Bound states of a waveguide junction with three leads

· · ↑ · · · ·
· A B · · · ·
C D E F · · ↑
· G H I J K L
M N O · · ↓ ·

The lettered columns are 3, 1, 3, 1, 3, 3 and 1 wide, and the rows, from the top, 1, 2, 1 and 3 high. Each arrow continues its row or column to infinity. With hard walls, bound the eigenvalues λₙ of −∇² below the continuum.

Bounds are rounded outwards (lower ones down, upper ones up). Gaps and binding energies come from the printed numbers.

The leads are 1 and 3 wide, so the continuum's edge is π²/9 = 1.096623. Hersch's method gives each shared border its own number p, and adds p∫ψ² over that border to the energy on one side and −p∫ψ² on the other, which changes nothing in total. Each piece then separates into intervals with these Robin coefficients at their ends (∞ at walls), and λ₁ is at least the lowest piece's level. The table gives each interval's two coefficients and its ground state, with rounded constants and coordinates measured within the piece, and adds up the exact levels, each rounded down.

piece | x ends: ground state | y ends: ground state | level ≥
A | (∞, −1.01): sinh(0.173x) | (−0.79, ∞): sin(0.777(1−y)) | −0.031 + 0.604 = 0.573
B | (1.01, ∞): sin(0.820(3−x)) | (−0.49, 0.73): sinh(0.330(1−y) + 0.49) | 0.672 − 0.110 = 0.562
C | (∞, −1.38): sinh(1.38x) | (∞, ∞): sin(πy/2) | −1.903 + 2.467 = 0.564
D | (1.38, −0.52): sin(0.332x + 0.24) | (0.34, 0.79): cos(0.669y − 0.47) | 0.110 + 0.447 = 0.557
E | (0.52, 1.06): sin(0.593(3−x) + 0.51) | (0.04, 0.49): cos(0.455y − 0.088) | 0.352 + 0.207 = 0.559
F | (−1.06, ∞): sinh(0.427(1−x)) | (0.15, ∞): sin(0.871(2−y)) | −0.183 + 0.758 = 0.575
G | (∞, −0.53): sin(1.13x) | (−0.34, −0.34): cosh(0.849y − 0.42) | 1.284 − 0.721 = 0.563
H | (0.53, 1.35): sin(0.617(3−x) + 0.43) | (0.24, −0.04): cos(0.422y − 0.52) | 0.380 + 0.178 = 0.558
I | (−1.35, 3.05): sinh(1.26(1−x) + 0.44) | (∞, −0.15): sin(1.47y) | −1.597 + 2.158 = 0.561
J | (−3.05, 1.78): cosh(3.05(3−x) + 0.67) | (∞, ∞): sin(πy) | −9.303 + 9.869 = 0.566
K | (−1.78, 2.38): sinh(1.78(3−x) + 0.97) | (0.73, ∞): sin(1.93(1−y)) | −3.169 + 3.732 = 0.563
L | (−2.38, ∞): sinh(2.34(1−x)) | (∞, 3.05): sin(2.46y) | −5.457 + 6.063 = 0.606
M | (∞, −0.75): sinh(0.732x) | (∞, ∞): sin(πy/3) | −0.536 + 1.096 = 0.560
N | (0.75, −0.36): sin(0.326x + 0.41) | (∞, 0.34): sin(0.678y) | 0.106 + 0.460 = 0.566
O | (0.36, ∞): sin(0.685(3−x)) | (∞, −0.24): sin(0.297y) | 0.469 + 0.088 = 0.557

The leads at B and K, with p = −0.73, have π²/9 − 0.73² ≥ 0.563 and the lead at L, with p = −3.05, has π² − 3.05² ≥ 0.567. So λ₁ ≥ 0.557.

Cutting off a lead 1.5 widths down with a Robin wall of coefficient κ leaves a tail that costs at least its threshold minus κ². So λₙ is at least the smaller of that and the cut region's n-th level, which finite elements bound by Lehmann–Goerisch. The same functions, with tails that decay at the rate κ, give upper bounds. Binding is the edge minus the upper bound.

n | widest lead's κ | lower | upper | binding/edge | gap/binding
1 | 0.6976 | 0.609837 | 0.609844 | 44.4% | 0.0014%
2 | 0.27 | 1.02368 | 1.02370 | 6.65% | 0.027%

Neumann cuts at the arrows' tails (Robin ones in narrower leads) leave level 3 at or above 1.511, so exactly two levels lie below the edge. The maps give the trial probabilities in percent (uncertified), with the sign of ψ, or ± where both signs matter.

n = 1, with 2% in the leads:
 · <1  6  ·  ·  ·  ·
 1  5 37  1  ·  ·  ·
 ·  2 20 <1 <1 <1 <1
 1  5 20  ·  ·  ·  ·

n = 2, with 17% in the leads:
  ·  <1 −12   ·   ·   ·   ·
 <1  −2 −16  <1   ·   ·   ·
  ·  +1  +2  <1  <1  <1  <1
 +8 +13 +29   ·   ·   ·   ·